Temple–Kato bounds from the top down for a linear rotor in an axial field

(a) A linear rotor has H = L² + V with V = −4 cos θ + 2 cos²θ, in units of its rotational constant. E₀ < E₁ < … are its levels among functions of θ alone. Starting from a crude lower bound on E₂, enclose E₁ and then E₀.
(b) As in (a), with V = −4 cos θ + 4 cos²θ.

Bounds are rounded outwards (lower ones down, upper ones up), and energy variances are rounded up. Gaps and percentages come from the rounded numbers as printed.

(a) Here ∇²ψ = ψ″ + ψ′ cot θ, with weight sin θ. With c = cos θ ∈ [−1, 1], V = 2c² − 4c.

Without V, level n is n(n + 1). Since
  V + 2 = 2c² − 4c + 2 = 2(1 − c)² ≥ 0
min–max gives E₂ ≥ 6 − 2 = 4.

Write η for a state's mean energy and σ² for its variance. For χ = −1 + c + 3c²/2, (H − 3)χ = 3c⁴ − 4c³ − 3c²/2 + 3c. Averaging over the normalized measure, ⟨cⁿ⁺²⟩/⟨cⁿ⟩ = (n + 1)/(n + 3) and odd moments vanish, so ⟨c²⟩ = 1/3, ⟨c⁴⟩ = 1/5, ⟨c⁶⟩ = 1/7 and ⟨c⁸⟩ = 1/9. Then
  ‖χ‖² = ⟨9c⁴/4 + 3c³ − 2c² − 2c + 1⟩ = 9/20 − 2/3 + 1 = 47/60
  (χ, (H − 3)χ) = ⟨9c⁶/2 − 3c⁵ − 37c⁴/4 + 7c³ + 9c²/2 − 3c⟩ = 9/14 − 37/20 + 3/2 = 41/140
  ‖(H − 3)χ‖² = ⟨9c⁸ − 24c⁷ + 7c⁶ + 30c⁵ − 87c⁴/4 − 9c³ + 9c²⟩ = 1 + 1 − 87/20 + 3 = 13/20
so η₁ = 3 + (41/140)/(47/60) = 1110/329 and σ₁² = (13/20)/(47/60) − (123/329)² < 0.691. As (H − E₁)(H − 4) ≥ 0, E₁ ≥ 1110/329 − 0.691/(4 − 1110/329) > 2.2702.

Now E₁ ≥ 9/4 serves in Temple's inequality for the lowest level. For ψ = 1 + 5c/4 + 5c²/12, (H + 1)ψ = 5c⁴/6 + 5c³/6 − c²/12 − c/4 + 1/6. With the same moments,
  ‖ψ‖² = ⟨25c⁴/144 + 25c³/24 + 115c²/48 + 5c/2 + 1⟩ = 5/144 + 115/144 + 1 = 11/6
  (ψ, (H + 1)ψ) = ⟨25c⁶/72 + 25c⁵/18 + 265c⁴/144 + 5c³/8 − 47c²/144 − c/24 + 1/6⟩ = 25/504 + 53/144 − 47/432 + 1/6 = 719/1512
  ‖(H + 1)ψ‖² = ⟨25c⁸/36 + 25c⁷/18 + 5c⁶/9 − 5c⁵/9 − 19c⁴/144 + 23c³/72 + 5c²/144 − c/12 + 1/36⟩ = 25/324 + 5/63 − 19/720 + 5/432 + 1/36 = 961/5670
so η = −1 + (719/1512)/(11/6) = −2053/2772 and σ² = (961/5670)/(11/6) − (719/2772)² < 0.0252. Thus E₀ ≥ −2053/2772 − 0.0252/(9/4 + 2053/2772) > −0.7491.

Since E₀ ≤ −2053/2772, also (H + 2053/2772)(H − E₁) ≥ 0, and χ gives Kato's E₁ ≤ 1110/329 + 0.691/(1110/329 + 2053/2772) < 3.5419.

So −0.7491 ≤ E₀ ≤ −0.7406, a gap of 0.67% of the zero-point energy (1.26). Numerically (uncertified) E₀ ≈ −0.74363. On the same scale the lower bound misses it by 0.43%, and the upper by 0.24%. The interval 2.2702 ≤ E₁ ≤ 3.5419, around the numerical 3.35837, is 31% of the numerical spacing.

(b) With c = cos θ ∈ [−1, 1], V = 4c² − 4c.

Without V, level n is n(n + 1). Since
  V + 1 = 4c² − 4c + 1 = 4(c − 1/2)² ≥ 0
min–max gives E₂ ≥ 6 − 1 = 5.

For χ = −2/3 + c + 4c²/3, (H − 4)χ = 16c⁴/3 − 4c³/3 − 4c² + 2c/3. Averaging over the normalized measure, ⟨cⁿ⁺²⟩/⟨cⁿ⟩ = (n + 1)/(n + 3) and odd moments vanish, so ⟨c²⟩ = 1/3, ⟨c⁴⟩ = 1/5, ⟨c⁶⟩ = 1/7 and ⟨c⁸⟩ = 1/9. Then
  ‖χ‖² = ⟨16c⁴/9 + 8c³/3 − 7c²/9 − 4c/3 + 4/9⟩ = 16/45 − 7/27 + 4/9 = 73/135
  (χ, (H − 4)χ) = ⟨64c⁶/9 + 32c⁵/9 − 92c⁴/9 − 20c³/9 + 10c²/3 − 4c/9⟩ = 64/63 − 92/45 + 10/9 = 26/315
  ‖(H − 4)χ‖² = ⟨256c⁸/9 − 128c⁷/9 − 368c⁶/9 + 160c⁵/9 + 128c⁴/9 − 16c³/3 + 4c²/9⟩ = 256/81 − 368/63 + 128/45 + 4/27 = 884/2835
so η₁ = 4 + (26/315)/(73/135) = 2122/511 and σ₁² = (884/2835)/(73/135) − (78/511)² < 0.554. As (H − E₁)(H − 5) ≥ 0, E₁ ≥ 2122/511 − 0.554/(5 − 2122/511) > 3.498.

Now E₁ ≥ 17/5 serves in Temple's inequality for the lowest level. For ψ = 1 + c, Hψ = 4c³ − 2c. With the same moments,
  ‖ψ‖² = ⟨c² + 2c + 1⟩ = 1/3 + 1 = 4/3
  (ψ, Hψ) = ⟨4c⁴ + 4c³ − 2c² − 2c⟩ = 4/5 − 2/3 = 2/15
  ‖Hψ‖² = ⟨16c⁶ − 16c⁴ + 4c²⟩ = 16/7 − 16/5 + 4/3 = 44/105
so η = (2/15)/(4/3) = 1/10 and σ² = (44/105)/(4/3) − (1/10)² = 213/700. Thus E₀ ≥ 1/10 − (213/700)/(17/5 − 1/10) = 3/385 > 0.007.

Since E₀ ≤ 1/10, also (H − 1/10)(H − E₁) ≥ 0, and χ gives Kato's E₁ ≤ 2122/511 + 0.554/(2122/511 − 1/10) < 4.290.

So 0.007 ≤ E₀ ≤ 0.100, a gap of 8.7% of the zero-point energy (1.07). Numerically (uncertified) E₀ ≈ 0.0741. On the same scale the lower bound misses it by 6.3%, and the upper by 2.4%. The interval 3.498 ≤ E₁ ≤ 4.290, around the numerical 4.1643, is 19% of the numerical spacing. Note that η₁ ≈ 4.1526 lies below E₁, so it is no upper bound.